Lowest level of a polyomino of 14 squares with attractive walls

· A · · ·
B C D E F
G H I J K
L · M N ·

In the union of these 14 unit squares, a particle has the energy ∫|∇ψ|² + ∮αψ², so that ∂ψ/∂n + αψ = 0 on the boundary. Here α = −2 on every wall. Bound the lowest eigenvalue λ, in the continuum. Also bound s = ∫ψ² over the walls with α = −2, for the normalized ground state.

Bounds are rounded outwards (lower ones down, upper ones up). Gaps and the bounds on s come from the printed numbers.

A constant ψ gives λ ≤ (−2×20)/14 = −20/7. Along a straight run of squares, the energy per unit probability is at least the lowest level of an interval with the same length and end coefficients.

direction | runs | length | α at the ends | level ≥
along x | A, L | 1 | −2, −2 | −5.757
along x | BCDEF, GHIJK | 5 | −2, −2 | −4.001
along x | MN | 2 | −2, −2 | −4.266
along y | ACH, BGL, DIM, EJN | 3 | −2, −2 | −4.039
along y | FK | 2 | −2, −2 | −4.266

No square's two runs are cheaper than A's, so slicing gives λ ≥ −9.796.

From above, try a piecewise bilinear ψ with these corner values:

 ·  0  0  ·  ·  ·
 0  0  0  0  0  0
 0  0  0  0  0  0
 2  1  0  0  0  0
16 16  0  0  0  ·

Summed over A to N, ∫|∇ψ|² = (0 + 0 + 0 + 0 + 0 + 0 + 16 + 4 + 0 + 0 + 0 + 1264 + 0 + 0)/6 = 214 and ∫ψ² = (0 + 0 + 0 + 0 + 0 + 0 + 28 + 4 + 0 + 0 + 0 + 3388 + 0 + 0)/36 = 95. The integral of ψ² is 446 where α = −2. So λ ≤ −678/95 ≤ −7.136.

Hersch's method gives each shared edge its own number p, and adds p∫ψ² over that edge to the energy on one side and −p∫ψ² on the other, which changes nothing in total. Each square then separates into intervals with these Robin coefficients at their ends (α at walls), and λ is at least the lowest square's level. The table gives each interval's two coefficients and its ground state, with rounded constants and coordinates measured within the square, and adds up the exact levels, each rounded down.

square | x ends: ground state | y ends: ground state | level ≥
A | (−2, −2): cosh(2.40x − 1.2) | (2.3, −2): sinh(1.99y + 1.3) | −5.757 − 3.980 = −9.737
B | (−2, 1.7): cosh(2.01(1−x) + 1.2) | (−1.9, −2): cosh(2.36y − 1.1) | −4.024 − 5.570 = −9.594
C | (−1.7, 2): sinh(1.69(1−x) + 1.2) | (−2.1, −2.3): cosh(2.58y − 1.1) | −2.858 − 6.639 = −9.497
D | (−2, 2.3): sinh(1.99(1−x) + 1.3) | (−1.9, −2): cosh(2.36y − 1.1) | −3.980 − 5.570 = −9.550
E | (−2.3, 1.9): cosh(2.30(1−x) + 1.2) | (0.1, −2): cosh(2.06y + 0.049) | −5.311 − 4.244 = −9.555
F | (−1.9, −2): cosh(2.36x − 1.1) | (0.9, −2): cosh(2.03y + 0.48) | −5.570 − 4.109 = −9.679
G | (−2, 2.4): sinh(1.99(1−x) + 1.2) | (−2.3, 1.9): cosh(2.30(1−y) + 1.2) | −3.973 − 5.311 = −9.284
H | (−2.4, 3.5): sinh(2.39(1−x) + 0.84) | (−2, 2.1): sinh(2.00(1−y) + 1.8) | −5.724 − 3.993 = −9.717
I | (−3.5, 2.9): cosh(3.50(1−x) + 1.2) | (1.9, 1.9): cos(1.69y − 0.84) | −12.255 + 2.851 = −9.404
J | (−2.9, 1.6): cosh(2.91(1−x) + 0.62) | (−0.7, −0.1): cosh(0.987(1−y) − 0.10) | −8.440 − 0.975 = −9.415
K | (−1.6, −2): cosh(2.27x − 0.88) | (−2, −0.9): cosh(2.14(1−y) − 0.45) | −5.136 − 4.582 = −9.718
L | (−2, −2): cosh(2.40x − 1.2) | (−2, 2.3): sinh(1.99(1−y) + 1.3) | −5.757 − 3.980 = −9.737
M | (−2, 1.9): cosh(2.00(1−x) + 1.8) | (−2, −1.9): cosh(2.36(1−y) − 1.1) | −4.008 − 5.570 = −9.578
N | (−1.9, −2): cosh(2.36x − 1.1) | (−2, 0.7): cosh(2.03(1−y) + 0.36) | −5.570 − 4.136 = −9.706

Hence λ ≥ −9.737, set by A and L. Subdividing tightens this. Each row below uses the optimal p on its grid for the lower bound, and Rayleigh–Ritz with piecewise biquadratic functions for the upper one. Graded parts grow as 1:3:5:… from both ends.

parts per side | numbers p | functions | lower | upper | gap/(−upper) | time
1 | 18 | 77 | −9.730 | −9.618 | 1.2% | 8 ms
2 equal | 92 | 265 | −9.712 | −9.688 | 0.25% | 20 ms
4 graded | 408 | 977 | −9.7042 | −9.6992 | 0.052% | 50 ms
8 graded | 1712 | 3745 | −9.70216 | −9.70117 | 0.010% | 0.2 s
16 graded | 7008 | 14657 | −9.70158 | −9.70134 | 0.0025% | 1.0 s

If α = −2 is changed to β, the old ground state shows that the new level is at most −9.70134 + (β + 2)s.

β | lower | upper | hence
−3 | −19.507 | −19.506 | s ≤ 9.81
−2.2 | −11.383 | −11.382 | s ≤ 8.41
−1.8 | −8.1530 | −8.1524 | s ≥ 7.74
−1 | −3.2069 | −3.2061 | s ≥ 6.49

The best biquadratic trial state has s = 8.07, with 50.6% along the bottom of L, 25.4% along the left of BGL, 23.9% along the right of L, 0.1% along the bottom of H and <0.1% along the other ten.